Testing six moments of three qubits

X, Y, Z are Pauli matrices. Does any state have these means?
  (a) ⟨X₂⟩ = −0.3, ⟨X₃⟩ = 0.7, ⟨Z₃⟩ = 0, ⟨X₂X₃⟩ = −0.5, ⟨X₂Z₃⟩ = 0.3, ⟨Y₁Y₃⟩ = 0.5
  (b) ⟨X₂⟩ = 0.3, ⟨X₃⟩ = 0, ⟨Z₃⟩ = −0.5, ⟨X₂X₃⟩ = 0.3, ⟨X₂Z₃⟩ = −0.7, ⟨Y₁Y₃⟩ = 0.1
  (c) ⟨X₂⟩ = 0.1, ⟨X₃⟩ = −0.7, ⟨Z₃⟩ = −0.3, ⟨X₂X₃⟩ = 0.8, ⟨X₂Z₃⟩ = −0.2, ⟨Y₁Y₃⟩ = 0.6
  (d) ⟨X₂⟩ = −0.4, ⟨X₃⟩ = −0.6, ⟨Z₃⟩ = 0.8, ⟨X₂X₃⟩ = 0, ⟨X₂Z₃⟩ = −0.4, ⟨Y₁Y₃⟩ = 0.2

(a) For A = x₁ + x₂·X₂ + x₃·X₃ + x₄·iY₁X₃ + x₅·Z₃ with real x, every state has ⟨A†A⟩ = xᵀMx ≥ 0. Here Mᵢⱼ is the real part of ⟨Oᵢ†Oⱼ⟩, for the operators O in A:
  M₁₁ = 1; M₁₂ = ⟨X₂⟩; M₁₃ = ⟨X₃⟩; M₁₄ = 0; M₁₅ = ⟨Z₃⟩
  M₂₂ = 1; M₂₃ = ⟨X₂X₃⟩; M₂₄ = 0; M₂₅ = ⟨X₂Z₃⟩
  M₃₃ = 1; M₃₄ = 0; M₃₅ = 0
  M₄₄ = 1; M₄₅ = −⟨Y₁Y₃⟩
  M₅₅ = 1
With the given numbers, M = [[1, −0.3, 0.7, 0, 0], [−0.3, 1, −0.5, 0, 0.3], [0.7, −0.5, 1, 0, 0], [0, 0, 0, 1, −0.5], [0, 0.3, 0, −0.5, 1]]. No principal 2 × 2 minor is negative. Completing squares,
  10xᵀMx = (5/2)(2x₄ − x₅)² + (3/10)(2x₂ + 5x₅)² + (1/10)(10x₁ − 3x₂ + 7x₃)² + (1/510)(−29x₂ + 51x₃)² + (1594/255)x₂².

No square has a negative coefficient, which proves nothing by itself. But the means are those of 3|↑↑↑⟩ + 2|↑↑↓⟩ − 2|↑↓↓⟩ − |↓↑↓⟩ − |↓↓↑⟩ − |↓↓↓⟩ (with Z = 1 on ↑), of squared norm 20.

(b) With the given numbers, M = [[1, 0.3, 0, 0, −0.5], [0.3, 1, 0.3, 0, −0.7], [0, 0.3, 1, 0, 0], [0, 0, 0, 1, −0.1], [−0.5, −0.7, 0, −0.1, 1]]. Completing squares,
  10xᵀMx = (1/10)(3x₂ + 10x₃)² + (1/10)(10x₄ − x₅)² + (1/10)(10x₁ + 3x₂ − 5x₅)² + (1/740)(−55x₂ + 74x₅)² + (3043/740)x₂².

The means pass, and are those of 2|↑↑↑⟩ + |↑↑↓⟩ − |↑↓↑⟩ + 2|↑↓↓⟩ + |↓↑↓⟩ + 3|↓↓↓⟩, of squared norm 20.

(c) With the given numbers, M = [[1, 0.1, −0.7, 0, −0.3], [0.1, 1, 0.8, 0, −0.2], [−0.7, 0.8, 1, 0, 0], [0, 0, 0, 1, −0.6], [−0.3, −0.2, 0, −0.6, 1]]. Completing squares,
  10xᵀMx = (2/5)(5x₄ − 3x₅)² + (1/10)(−7x₁ + 8x₂ + 10x₃)² + (3/170)(17x₁ + 22x₂ − 10x₅)² + (2/16745)(80x₂ + 197x₅)² − (1124/197)x₂².

The squared forms are independent, so a negative coefficient makes xᵀMx negative for some x, and no state has these means. For example, A = 1 − X₂ + X₃ demands 3 − 2⟨X₂⟩ + 2⟨X₃⟩ − 2⟨X₂X₃⟩ ≥ 0, but 3 − 2·0.1 + 2·(−0.7) − 2·0.8 = −0.2.

(d) With the given numbers, M = [[1, −0.4, −0.6, 0, 0.8], [−0.4, 1, 0, 0, −0.4], [−0.6, 0, 1, 0, 0], [0, 0, 0, 1, −0.2], [0.8, −0.4, 0, −0.2, 1]]. Completing squares,
  5xᵀMx = (1/5)(−3x₁ + 5x₃)² + (1/5)(5x₄ − x₅)² + (1/5)(−2x₁ + 5x₂ − 2x₅)² + (4/15)(3x₁ + 4x₅)² − (4/15)x₅².

No state has these means: A = 5 + 3X₃ − iY₁X₃ − 4Z₃ demands 51 + 30⟨X₃⟩ − 40⟨Z₃⟩ − 8⟨Y₁Y₃⟩ ≥ 0, but 51 + 30·(−0.6) − 40·0.8 − 8·0.2 = −0.6.